Two-sided bounds on the π detachment energies of the indenyl anion

The indenyl anion, C₉H₇⁻, has the SMILES c1ccc2[cH-]ccc2c1, whose order numbers its heavy atoms. It is held planar, with these (y, z) in Å and their images under y → −y: C1 (0.71, −2.12), C3 (−1.42, −0.92), C4 (−0.73, 0.32), C5 (−1.16, 1.67), C6 (0, 2.48). Hydrogens lie on the outer bisectors, with C–H = 1.09 Å. Ĥ is the Coulomb Hamiltonian of 8 of its 10 valence π electrons (54 electrons in all are frozen) in 8 orbitals: π₂² π₃² π₄² π₅² of Hartree–Fock (RHF) in 6-31G, and the 4 virtual π combinations closest to the STO-3G space. Its rounded integrals define a finite-basis problem, not the continuum one. Energies are in eV, with totals counted from E(RHF) = −344.733 Eh. The Fock levels are π₂ −6.76 (21% each on C1 and C2), π₃ −4.97 (25% each on C3 and C9), π₄ −2.29 (28% on C6), π₅ −1.30 (31% each on C5 and C7), π₆ 10.79 (28% each on C3 and C9), π₇ 12.40 (26% each on C1 and C2), π₈ 15.42 (32% on C6) and π₉ 17.98 (22% each on C4 and C8). Percentages are uncertified weights of orbitals on atoms and, below, of vectors in excitations i → a of the RHF determinant (only the largest are listed).

ψ is the lowest of 900 ¹A₁ states (in C₂v). Bound the vertical detachment energies I₁ ≤ I₂ ≤ …, counted within each symmetry, to ²A₂ and ²B₁ states of C₉H₇ in the same orbitals, with trial spaces of up to n + 1 holes and n particles (1h, 2h1p, …) and sharp floors under higher levels. Bounds are rounded outwards. Widths are taken from the printed bounds; other table entries, intermediate steps and diagnostics use unrounded values.

As exceptions, the intervals for I + ε and comparisons between bounds come from the printed numbers. In the tables, the Ritz value θ₁ is an upper bound, and so is rounded up.

A converged Temple bound fixes ψ's energy at −1.8451. Counted from there, Ritz values θ_j are upper bounds on I_j. Let W be the Gram matrix of their residuals, with W₁₁ = σ₁². Let β_m be level m + 1, rounded down after an untimed diagonalization and proved by a Cholesky factorization, so that I_(m+1) ≥ β_m. If θ_m < β_m, the eigenvalues of the m×m matrix θ_j δ_jk − W_jk/√((β_m − θ_j)(β_m − θ_k)) are lower bounds on I₁ to I_m (Lehmann; Temple for m = 1).

²A₂ has 1176 states, beginning with 87% π₅ hole, 78% π₃ hole, 36% π₅² → π₇ and 67% π₄ π₅ → π₆, and β₁ = 4.33, β₂ = 7.79 and β₃ = 8.20. The bare π₅ hole has θ = 1.303 + 1.845, and 26% of its variance is from 2h1p terms; its largest part is 4.8% π₃² π₅ → π₆². At 3h2p, θ₁ = 1.116, θ₂ = 4.531, W₁₁ = 5.299, W₂₂ = 5.849 and |W₁₂| = 0.3417. Temple gives I₁ ≥ 1.116 − 5.299/(4.33 − 1.116) ≈ −0.54. For m = 2 the diagonal is 1.116 − 5.299/6.674 = 0.32 and 4.531 − 5.849/3.259 = 2.74, and the coupling 0.3417/√(6.674×3.259) = 0.0733, so I₁ ≥ 0.31 and I₂ ≥ 2.73.
space | size | ms | θ₁ | σ₁ | I₁ ≥ (m = 1) | I₁ ≥ (m = 2) | I₁ ≥ (m = 3) | I₂ without β₁
1h | 2 | 2 | 3.15 | 6.44 | −31.98 | −34.40 | – | [−5.75, 6.82]
2h1p | 34 | 2 | 2.34 | 5.54 | −13.08 | −9.84 | – | [−3.28, 5.83]
3h2p | 206 | 4 | 1.12 | 2.30 | −0.54 | 0.31 | – | [2.73, 4.54]
4h3p | 588 | 24 | 1.01 | 1.40 | 0.41 | 0.71 | −0.52 | [3.78, 4.39]
5h4p | 970 | 88 | 0.962 | 0.362 | 0.923 | 0.942 | 0.943 | [4.307, 4.341]
6h5p | 1142 | 140 | 0.9600 | 0.145 | 0.9537 | 0.9569 | 0.9570 | [4.3327, 4.3381]
At 6h5p, m = 3 is 2.1 times as tight as Temple. At 4h3p, m = 3 is 2.5 times looser than Temple.

²B₁ has 1176 states, beginning with 85% π₄ hole, 65% π₂ hole, 50% π₅² → π₆ and 35% π₄² → π₆, and β₁ = 5.38, β₂ = 6.63 and β₃ = 8.90. The bare π₄ hole has θ = 2.290 + 1.845, and 22% of its variance is from 2h1p terms; its largest part is 6.3% π₂ π₄ → π₆. At 3h2p, Temple gives I₁ ≥ 2.128 − 2.329²/(5.38 − 2.128) > 0.45.
space | size | ms | θ₁ | σ₁ | I₁ ≥ (m = 1) | I₁ ≥ (m = 2) | I₁ ≥ (m = 3) | I₂ without β₁
1h | 2 | 2 | 4.14 | 6.19 | −26.69 | – | – | ≤ 8.61
2h1p | 34 | 2 | 3.42 | 5.59 | −12.51 | – | −57.49 | [−10.48, 7.05]
3h2p | 206 | 4 | 2.13 | 2.33 | 0.45 | −2.55 | −4.72 | [1.42, 5.67]
4h3p | 588 | 23 | 2.01 | 1.45 | 1.38 | 1.54 | 1.69 | [4.68, 5.46]
5h4p | 970 | 90 | 1.963 | 0.371 | 1.921 | 1.932 | 1.942 | [5.336, 5.388]
6h5p | 1142 | 170 | 1.9601 | 0.145 | 1.9538 | 1.9555 | 1.9569 | [5.3749, 5.3843]
At 5h4p, m = 3 is 2.0 times as tight as Temple. At 3h2p, m = 3 is 4.1 times looser than Temple.

The best bounds, including those from β, compare with Koopmans' theorem (ε is the Fock level, as rounded) as follows, for the distinct tabulated levels enclosed to within 2 eV:
state | largest part | I | width/I | Koopmans' −ε | I + ε
1 ²A₂ | 87% π₅ hole | [0.9570, 0.9600] | 0.31% | 1.30 | [−0.3430, −0.3400]
1 ²B₁ | 85% π₄ hole | [1.9569, 1.9601] | 0.16% | 2.29 | [−0.3331, −0.3299]
2 ²A₂ | 78% π₃ hole | [4.3327, 4.3381] | 0.12% | 4.97 | [−0.6373, −0.6319]
2 ²B₁ | 65% π₂ hole | [5.38, 5.3843] | 0.080% | 6.76 | [−1.3800, −1.3757]